Li₂⁵⁺ at a bond length of 2, lowest δg state: bounding the mean square of z from both sides by a moment bootstrap

An electron moves around two fixed nuclei on the z axis: A, of charge 3, at z = −1, and B, of charge 3, at z = 1. Its distances are a from A and b from B. E is the lowest level with angular momentum 2 about the z axis. In atomic units, without the constant Coulomb energy between A and B,
  H = −∇²/2 + V, with V = −3/a − 3/b.
Take it as known from a trial state that E ≤ −1.58746. The trial state's other means are not bounds, however. The task is to bound the mean square of z in the exact state, without a basis set.

Use the prolate spheroidal coordinates λ = (a + b)/2 and μ = (a − b)/2, and let p = λ² − μ², so that λ ≥ 1, −1 ≤ μ ≤ 1 and V = −6λ/p. The lowest state is unique and has no nodes beyond those that its symmetry forces, so it is χ times a function of λ and μ that is even in μ, where χ = (x + iy)². As ∇²χ = 0, ∇²(χf) = χΔf, where Δf = ∇²f + 2∇χ·∇f/χ. Then
  |∇λ|² = (λ² − 1)/p, |∇μ|² = (1 − μ²)/p, ∇λ·∇μ = 0, Δλ = 6λ/p, Δμ = −6μ/p.
The quantity to bound is the mean of O = λ²μ². In the trial state, which comes from a large variational calculation, this mean is about 1.02 (computed).

Let ψ be the lowest state, ⟨X⟩ the mean of X with weight |ψ|², and g = ∇ ln(ψ/χ). For any function f, ⟨f(H − E)⟩ = 0, which after integrating by parts reads
  ⟨f|g|²/2 + f(V − E) − Δf/4⟩ = 0.
For any vector field Y, integrating by parts gives
  ⟨Y·g + div Y/2⟩ = 0,
where div includes the weight |χ|², so that div(h∇v) = ∇h·∇v + hΔv. Here Y and ∇f must stay bounded near the charges, have no jumps, and grow at most like a power, so that no boundary term is left. The bootstrap keeps a few of these identities, forgets that they come from a wave function, and allows any probability distribution of the configuration and of g that satisfies them. The bound is the most extreme mean of any allowed distribution. An identity that this distribution already satisfies can't improve it alone. One that it violates may not either, if other distributions tie with it. To prove a bound, add the identities with multipliers, so that f and Y become sums. Completing the square in g gives
  ⟨f(V − E) − Δf/4 + div Y/2 − |Y|²/(2f)⟩ ≤ 0, provided that f ≥ 0.
As f ≥ 0, this stays true with E raised to −1.58746. Call the function in these brackets U. Then if O + U ≥ C everywhere, ⟨O⟩ ≥ C, and if O − U ≤ C everywhere, ⟨O⟩ ≤ C. “Proved” means that this was verified rigorously for all configurations by Bernstein subdivision. Proved bounds are rounded outwards. Limits are for ε → 0⁺, and a vanishing probability can still add to a mean that is large there. The distributions are rounded, so they meet even the kept identities only to within about 3% of their terms.

Each round scans a list of 26 simple identities for single additions, taking each f with its matching Y. It also looks for groups, by adding all the identities up to some degree and, if they gain, dropping the least useful in turn. It sets aside additions that gain too little, are numerically doubtful, or would bring more than 6 new identities or 14 in all. Of the rest it keeps the one with the largest estimate of ln(old gap/new gap)/(n + 1), even if another has a better bound. Here n is the number of identities added, and the gap is to the trial state's mean of O. Any other additions shown are picked afterwards, and only if their bounds are worse and don't nearly tie. The tests on the distributions also come afterwards, and play no part in the choice.

First the lower bound. Start with (1) and (2):
  (1) f = 1: ⟨|g|²⟩/2 − 6⟨λ/p⟩ − E = 0.
  (2) Y = ∇λ: ⟨∇λ·g⟩ + 3⟨λ/p⟩ = 0.
These alone give nothing beyond the range of O itself (computed).

Round 1. Some of the candidate identities:
  (3) Y = μ∇μ: ⟨μ∇μ·g⟩ + ⟨1/p⟩/2 − 7⟨μ²/p⟩/2 = 0.
  (4) f = λ: ⟨λ|g|²⟩/2 − 3⟨λ/p⟩/2 − 6⟨λ²/p⟩ − E⟨λ⟩ = 0.
  (5) f = μ²: ⟨μ²|g|²⟩/2 − ⟨1/p⟩/2 + 7⟨μ²/p⟩/2 − 6⟨λμ²/p⟩ − E⟨μ²⟩ = 0.
  (6) Y = μ²∇λ: ⟨μ²∇λ·g⟩ + 3⟨λμ²/p⟩ = 0.
  (7) f = λ²: ⟨λ²|g|²⟩/2 + ⟨1/p⟩/2 − 7⟨λ²/p⟩/2 − 6⟨λ³/p⟩ − E⟨λ²⟩ = 0.
  (8) Y = λμ∇μ: ⟨λμ∇μ·g⟩ + ⟨λ/p⟩/2 − 7⟨λμ²/p⟩/2 = 0.
  (9) f = λ³: ⟨λ³|g|²⟩/2 + 3⟨λ/p⟩/2 − 6⟨λ³/p⟩ − 6⟨λ⁴/p⟩ − E⟨λ³⟩ = 0.
  (10) Y = λ³∇λ: ⟨λ³∇λ·g⟩ + 9⟨λ⁴/p⟩/2 − 3⟨λ²/p⟩/2 = 0.
Adding identities to those kept so far would give (computed):
  (3): no gain (meaning under about 1% of what is left to gain)
  (6): ⟨O⟩ ≥ 0.24
  (3), (4), (5) and (7): ⟨O⟩ ≥ 0.73
  (8): no gain
  (9) and (10): no gain
Keep (3), (4), (5) and (7). Leaving one of them out would give, for example (computed):
  (3), (4) and (5) alone: ⟨O⟩ ≥ 0.32
  (3), (4) and (7) alone: ⟨O⟩ ≥ 0.03
With f = 56.58 − 4λ + 0.5λ² − 6.5μ² and Y = 81∇λ − 22μ∇μ, ⟨O⟩ ≥ 0.72 is proved.
The allowed distribution with the smallest ⟨O⟩ is about this one (computed), which no wave function has:
  probability 0.542 at λ = 1.84, μ = 0.36 (1.5 from B), with g = −1.62∇λ + 0.16∇μ
  probability 0.39 at λ = 3.37, μ = 0 (in the midplane), with g = −1.66∇λ
  probability 0.068 at λ = 2.7, μ = 1 (on the axis, 1.7 from B), with g = −1.89∇λ + 0.51∇μ

Round 2. Some of the candidate identities, tested on this distribution with E = −1.58746:
  (11) f = λμ²: ⟨λμ²|g|²⟩/2 − ⟨λ/p⟩/2 + 2⟨λμ²/p⟩ − 6⟨λ²μ²/p⟩ − E⟨λμ²⟩ = 0.
    Here the left side is 0.453 − 0.226 + 0.138 − 0.911 + 0.497 ≈ −0.049.
  (12) Y = λμ²∇λ: ⟨λμ²∇λ·g⟩ + 7⟨λ²μ²/p⟩/2 − ⟨μ²/p⟩/2 = 0.
    Here the left side is −0.500 + 0.531 − 0.016 ≈ 0.015.
  (13) Y = λ²∇λ: ⟨λ²∇λ·g⟩ + 4⟨λ³/p⟩ − ⟨λ/p⟩ = 0.
    Here the left side is −9.8 + 10.3 − 0.5 ≈ 0.0.
  (8) as above.
    Here the left side is 0.015 + 0.226 − 0.241 ≈ 0.000.
  (14) Y = λ∇λ: ⟨λ∇λ·g⟩ + 7⟨λ²/p⟩/2 − ⟨1/p⟩/2 = 0.
    Here the left side is −3.52 + 3.61 − 0.11 ≈ −0.02.
Adding identities to those kept so far would give (computed):
  (11) and (12): ⟨O⟩ ≥ 0.819
  (13): no gain
  (8): no gain
  (14): ⟨O⟩ ≥ 0.736
Keep (11) and (12). Leaving one of them out would give, for example (computed):
  (12) alone: ⟨O⟩ ≥ 0.769
  (11) alone: ⟨O⟩ ≥ 0.803
With f = 48.26 − 3.2λ + 0.4λ² − 0.6μ² − 4λμ² and Y = (70 − 4λμ²)∇λ − 20μ∇μ, ⟨O⟩ ≥ 0.81 is proved.
The allowed distribution with the smallest ⟨O⟩ is left out, because once rounded it would make an addition that gains look useless.

Round 3. Some of the candidate identities:
  (15) Y = λ²μ∇μ: ⟨λ²μ∇μ·g⟩ + ⟨λ²/p⟩/2 − 7⟨λ²μ²/p⟩/2 = 0.
Adding identities to those kept so far would give (computed):
  (14): ⟨O⟩ ≥ 0.831
  (8): ⟨O⟩ ≥ 0.883
  (6): ⟨O⟩ ≥ 0.886
  (15): ⟨O⟩ ≥ 0.905
Keep (15). With f = 35.38 − 2.04λ + 0.25λ² + 6.4μ² − 4.3λμ² and Y = (53.2 − 3λμ²)∇λ + (2.6λ²μ − 21.2μ)∇μ, ⟨O⟩ ≥ 0.9 is proved.
One more round was tried, but did not end in a better proved bound.

Now the upper bound. Start with (1) and (2).
No bound is found with these alone, so the search first adds (16) and (17):
  (16) f = λ²μ²: ⟨λ²μ²|g|²⟩/2 − ⟨λ²/p⟩/2 + ⟨μ²/p⟩/2 − 6⟨λ³μ²/p⟩ − E⟨λ²μ²⟩ = 0.
  (17) Y = λ²μ²∇λ: ⟨λ²μ²∇λ·g⟩ + 4⟨λ³μ²/p⟩ − ⟨λμ²/p⟩ = 0.
With f = 0.97 + 1.88λ²μ² and Y = (3 + 2.7λ²μ²)∇λ, ⟨O⟩ ≤ 4.1 is proved.
The allowed distribution with the largest ⟨O⟩ is about this one (computed), which no wave function has:
  probability 0.84 at λ = 1/ε + 1, μ = 0 (far away, in the midplane), with g = −3.09∇λ
  probability 0.16 at λ = 5, μ = 1 (on the axis, 4.0 from B), with g = −1.47∇λ
  probability 1.8ε at λ = 1 + ε, μ = 1 (at B), with g = −2∇λ

Round 1. Some of the candidate identities, tested on this distribution with E = −1.58746:
  (4) as above.
    Here the left side tends to +∞.
  (14) as above.
    Here the left side tends to −∞.
  (18) Y = λμ³∇μ: ⟨λμ³∇μ·g⟩ + 3⟨λμ²/p⟩/2 − 9⟨λμ⁴/p⟩/2 = 0.
    Here the left side is 0 + 1.40 − 4.20 ≈ −2.80.
  (8) as above.
    Here the left side is 0 + 0.47 − 3.27 ≈ −2.80.
  (3) as above.
    Here the left side is 0 + 0.45 − 3.17 ≈ −2.72.
Adding identities to those kept so far would give (computed):
  (4) and (14): ⟨O⟩ ≤ 2.5
  (18): ⟨O⟩ ≤ 1.2
  (8): ⟨O⟩ ≤ 1.3
  (3): ⟨O⟩ ≤ 1.3
Keep (18). With f = 1.075 + 2.035λ²μ² and Y = (2 + 3λ²μ²)∇λ − 2.2λμ³∇μ, ⟨O⟩ ≤ 1.199 is proved.
The allowed distribution with the largest ⟨O⟩ is about this one (computed), which no wave function has:
  probability 0.548 at λ = 1.51, μ = 0.59 (0.92 from B), with g = −1.63∇λ + 0.25∇μ
  probability 0.44 at λ = 9, μ = 0 (in the midplane), with g = −1.86∇λ
  probability 0.012 at λ = 8, μ = 1 (on the axis, 7.0 from B), with g = −1.48∇λ + 0.13∇μ

Round 2. Some of the candidate identities, tested on this distribution with E = −1.58746:
  (12) as above.
    Here the left side is −0.453 + 0.831 − 0.049 ≈ 0.329.
  (6) as above.
    Here the left side is −0.224 + 0.452 ≈ 0.228.
  (7) as above.
    Here the left side is 62.8 + 0.1 − 3.8 − 30.2 + 59.8 ≈ 88.7.
  (13) as above.
    Here the left side is −68.0 + 20.1 − 0.5 ≈ −48.4.
  (4) as above.
    Here the left side is 7.61 − 0.72 − 6.59 + 7.75 ≈ 8.05.
  (14) as above.
    Here the left side is −8.31 + 3.85 − 0.14 ≈ −4.60.
  (19) Y = μ³∇μ: ⟨μ³∇μ·g⟩ + 3⟨μ²/p⟩/2 − 9⟨μ⁴/p⟩/2 = 0.
    Here the left side is 0.009 + 0.148 − 0.156 ≈ 0.001.
Adding identities to those kept so far would give (computed):
  (12): ⟨O⟩ ≤ 1.080
  (6): ⟨O⟩ ≤ 1.083
  (7) and (13): ⟨O⟩ ≤ 1.125
  (4) and (14): ⟨O⟩ ≤ 1.127
  (19): ⟨O⟩ ≤ 1.192
Keep (12). With f = 0.592 + 2.17λ²μ² and Y = (1 + 0.7λμ² + 3.1λ²μ²)∇λ − 1.7λμ³∇μ, ⟨O⟩ ≤ 1.083 is proved.
The allowed distribution with the largest ⟨O⟩ is about this one (computed), which no wave function has:
  probability 0.673 at λ = 2, μ = 0.37 (1.6 from B), with g = −1.62∇λ + 0.097∇μ
  probability 0.27 at λ = 3.4, μ = 0 (in the midplane), with g = −1.69∇λ
  probability 0.052 at λ = 3.7, μ = 1 (on the axis, 2.7 from B), with g = −1.52∇λ + 0.21∇μ
  probability 0.005 at λ = 1, μ = 0.5 (between A and B, 0.50 from B), with g = −1.72∇λ + 0.19∇μ

Round 3. Some of the candidate identities, tested on this distribution with E = −1.58746:
  (4) as above.
    Here the left side is 2.79 − 0.67 − 6.18 + 3.91 ≈ −0.15.
  (14) as above.
    Here the left side is −3.40 + 3.60 − 0.10 ≈ 0.10.
  (3) as above.
    Here the left side is 0.006 + 0.104 − 0.104 ≈ 0.006.
  (20) Y = λμ⁴∇λ: ⟨λμ⁴∇λ·g⟩ + 7⟨λ²μ⁴/p⟩/2 − ⟨μ⁴/p⟩/2 = 0.
    Here the left side is −0.324 + 0.244 − 0.004 ≈ −0.084.
  (6) as above.
    Here the left side is −0.195 + 0.194 ≈ −0.001.
  (5) as above.
    Here the left side is 0.154 − 0.104 + 0.104 − 0.387 + 0.231 ≈ −0.002.
Adding identities to those kept so far would give (computed):
  (4) and (14): ⟨O⟩ ≤ 1.079
  (3): no gain
  (20): ⟨O⟩ ≤ 1.057
  (6): no gain
  (5) and (6): ⟨O⟩ ≤ 1.079
Keep (20). With f = 0.793 + 2.156λ²μ² and Y = (1.3 + 0.9λμ² + 3.1λ²μ² − 0.5λμ⁴)∇λ − 1.43λμ³∇μ, ⟨O⟩ ≤ 1.058 is proved.
The allowed distribution with the largest ⟨O⟩ is about this one (computed), which no wave function has:
  probability 0.677 at λ = 2.46, μ = 0.15 (2.3 from B), with g = −1.63∇λ + 0.011∇μ
  probability 0.28 at λ = 3.03, μ = 0.61 (2.4 from B), with g = −1.56∇λ + 0.12∇μ
  probability 0.043 at λ = 1, μ = 0.62 (between A and B, 0.38 from B), with g = −1.7∇λ + 0.21∇μ

Round 4. Some of the candidate identities, tested on this distribution with E = −1.58746:
  (6) as above.
    Here the left side is −0.172 + 0.207 ≈ 0.035.
  (4) as above.
    Here the left side is 2.81 − 0.66 − 6.25 + 4.06 ≈ −0.04.
  (14) as above.
    Here the left side is −3.50 + 3.64 − 0.11 ≈ 0.03.
  (3) as above.
    Here the left side is 0.007 + 0.107 − 0.144 ≈ −0.030.
Adding identities to those kept so far would give (computed):
  (6): ⟨O⟩ ≤ 1.048
  (4) and (14): ⟨O⟩ ≤ 1.055
  (3): ⟨O⟩ ≤ 1.052
Keep (6). With f = 0.338 + 2.115λ²μ² and Y = (0.55 + 0.5μ² + 0.4λμ² + 3.12λ²μ² − 0.6λμ⁴)∇λ − 1.37λμ³∇μ, ⟨O⟩ ≤ 1.049 is proved.

Together, 0.9 ≤ ⟨O⟩ ≤ 1.049.